Second-order bounds on the electric field gradient at N5 in isoalloxazine

Isoalloxazine, C₁₀H₆N₄O₂, has the SMILES O=c1nc2[nH]c3ccccc3nc-2c(=O)[nH]1, whose order numbers its heavy atoms. It is held planar, with these (y, z) in Å: O1 (−1.45, 4.69), C2 (−0.85, 3.63), N3 (−1.49, 2.40), C4 (−0.75, 1.32), N5 (−1.37, 0.10), C6 (−0.70, −1.10), C7 (−1.37, −2.34), C8 (−0.62, −3.51), C9 (0.78, −3.47), C10 (1.45, −2.26), C11 (0.72, −1.05), N12 (1.39, 0.15), C13 (0.72, 1.25), C14 (1.44, 2.57), O15 (2.65, 2.69), N16 (0.57, 3.64). Hydrogens lie on the outer bisectors, with N–H = 1.01 Å and C–H = 1.09 Å. Ĥ is the Coulomb Hamiltonian of 18 π electrons (92 more are frozen) in 11 orbitals: π₁² π₂² π₃² π₄² π₅² π₆² π₇² π₈² π₉² of Hartree–Fock (RHF) in 6-31G, and the lowest 2 of the 7 virtual π combinations closest to the STO-3G space. Its rounded integrals define a finite-basis problem, not the continuum one. Energies are in Eh, with totals counted from E(RHF) = −749.397 Eh. The Fock levels are π₁ −0.682 (18% on N5), π₂ −0.629 (22% on N16), π₃ −0.579, π₄ −0.537, π₅ −0.516 (25% on N12), π₆ −0.442 (23% on N3), π₇ −0.419 (40% on N16), π₈ −0.373 (30% on C7), π₉ −0.334 (21% on N3), π₁₀ 0.057 (27% on N12) and π₁₁ 0.145 (23% on C4). Percentages are uncertified weights of orbitals on atoms and, below, of vectors in excitations i → a of the RHF determinant (only the largest are listed).

ψ is the lowest of 1210 ¹A′ states (in Cs), and A is the electric field gradient at N5, Σq(3x² − r²)/r⁵ over all other charges q, about that nucleus (in a.u.). Operators are projected on these states. Enclose ⟨A⟩ in ψ with a width quadratic in the error of the trial states φ: Ritz vectors in the Hartree–Fock determinant's Krylov spaces. A sharp floor under the second level may be used. Bounds are rounded outwards. Widths are taken from the printed bounds; other table entries, intermediate steps and diagnostics use unrounded values.

As exceptions, shares of the width and ratios quoted in the text come from the printed numbers. The bound s on the sine of φ's angle to ψ is rounded up.

The one-electron matrix of A has the rounded eigenvalues −1.912, 0.002 (×4), 0.004, 0.006, 0.007 (×2), 0.012, 0.02, and the nuclei and frozen electrons add 2.369. Filling the unrounded ones from either end with 9 pairs gives A₋ = −1.4 ≤ A ≤ A₊ = 2.5. The second ¹A′ level (89% π₉ → π₁₀), rounded down, is β = 0.199. A verified Cholesky factorization of Ĥ − β plus a rank-one term proves that only ψ lies below it (this step needs the whole matrix, and is not timed below). Let E and a be the means in φ, r = (Ĥ − E)φ, σ = ‖r‖ and f = (A − a)φ. By Temple and Eckart, the sine of φ's angle to ψ is at most s = σ/√(σ² + (β − E)²).

For x ⊥ φ, subtracting [Ĥ, |x⟩⟨φ| − |φ⟩⟨x|] from A leaves ⟨A⟩ unchanged since ψ is an eigenstate (the hypervirial theorem). In φ, the mean becomes a′ = a − 2⟨r, x⟩ and the spread ρ = ‖f − Kx‖, where K is Ĥ − E projected off φ. Splitting ψ along and across φ then puts ⟨A⟩ between a′ ∓ 2sρ + s²(A∓ − a′ ∓ 2σ‖x‖), and solving Kx ≈ f removes the term linear in s.

Krylov 6 has E = −0.0257 and σ = 0.003825, so s = 0.003825/√(0.003825² + 0.2247²) ≈ 0.0171. It has a = −0.82904, ‖f‖ = 0.9175 and ⟨r, f⟩ = −0.000161. On f, K has mean 0.41524 and root mean square 0.44078, so the best multiple is x = (0.41524/0.44078²) f = 2.14 f, with ρ = 0.9175×√(1 − (0.41524/0.44078)²) ≈ 0.308. With x minimizing ρ among m vectors f, Kf, …:
m | ms | ρ | ‖x‖ | a′ | 2sρ | lower | upper
0 | – | 0.918 | 0 | −0.82904 | 0.0312 | −0.861 | −0.796
1 | 8 | 0.308 | 1.96 | −0.82835 | 0.0105 | −0.840 | −0.816
2 | 29 | 0.163 | 2.31 | −0.82845 | 0.00556 | −0.835 | −0.821
4 | 52 | 0.0615 | 2.54 | −0.82861 | 0.00209 | −0.8309 | −0.8255
8 | 80 | 0.00637 | 2.62 | −0.82866 | 0.000217 | −0.8291 | −0.8274
16 | 110 | 6.65×10⁻⁵ | 2.62 | −0.82868 | 2.26×10⁻⁶ | −0.8289 | −0.8277

At m = 16 the bounds are −0.82868 − 2.26×10⁻⁶ − 0.000290×(0.571 + 0.020) and −0.82868 + 2.26×10⁻⁶ + 0.000290×(3.329 + 0.020). The two terms in ρ are then 0.38% of the width, against 96% at m = 0. The last x is 34% π₉ → π₁₀, 11% π₅ → π₁₀ and 9.9% π₂ → π₁₀, and its largest contributions to a′ − a are −0.0012 (π₆ → π₁₀), 0.0012 (π₈ → π₁₀) and −0.00097 (π₉ → π₁₀).

Diagonalization gives −0.82868, from which these errors are counted. Each row uses the first m within 15% of its best width (before clipping to A's range), and the last column divides its width by 0.0100, the distance from RHF's −0.8387 to the uncertified true −0.8287 (A₋ or A₊ marks a bound no better than that):
φ | dimension | σ | s | error of a | of the last a′ | width at m = 0 | m used | lower | upper | relative width
RHF | 1 | 0.152 | 0.606 | −0.010 | 0.0020 | 3.0 | 4 | A₋ | 0.9 | 230
Krylov 2 | 2 | 0.0486 | 0.214 | −0.0094 | 1.2×10⁻⁶ | 0.97 | 8 | −0.88 | −0.66 | 22
Krylov 4 | 4 | 0.0109 | 0.0483 | −0.0036 | 4.8×10⁻⁵ | 0.20 | 16 | −0.8302 | −0.8207 | 0.95
Krylov 6 | 6 | 0.00382 | 0.0171 | −0.00036 | 3.4×10⁻⁶ | 0.065 | 16 | −0.8289 | −0.8277 | 0.12
Krylov 8 | 8 | 0.00139 | 0.00619 | 0.00052 | −1.4×10⁻⁷ | 0.024 | 16 | −0.82871 | −0.82855 | 0.016

From Krylov 2 to Krylov 8, s falls 35-fold, the plain width 40-fold and the corrected one 1400-fold. The RHF value, −0.838714, is first excluded by Krylov 4, and Krylov 8 proves that correlation in this space raises ⟨A⟩ by 0.01000 to 0.01017 a.u. ⟨A⟩ is negative, as Krylov 2 is the first to prove. Of the uncertified shift, 0.0100, changes of occupation (chiefly π₅ −0.012, π₈ −0.011, π₉ −0.016, π₁₀ +0.038 and π₁₁ +0.024) supply 0.0016. The other 0.0084 is off-diagonal, A_pq times the density matrix, with its largest terms from π₆–π₁₀ (2×0.172×(−0.0111) ≈ −0.0038), π₅–π₁₀ (2×0.248×0.00727 ≈ 0.0036) and π₁–π₁₀ (2×0.300×0.00565 ≈ 0.0034).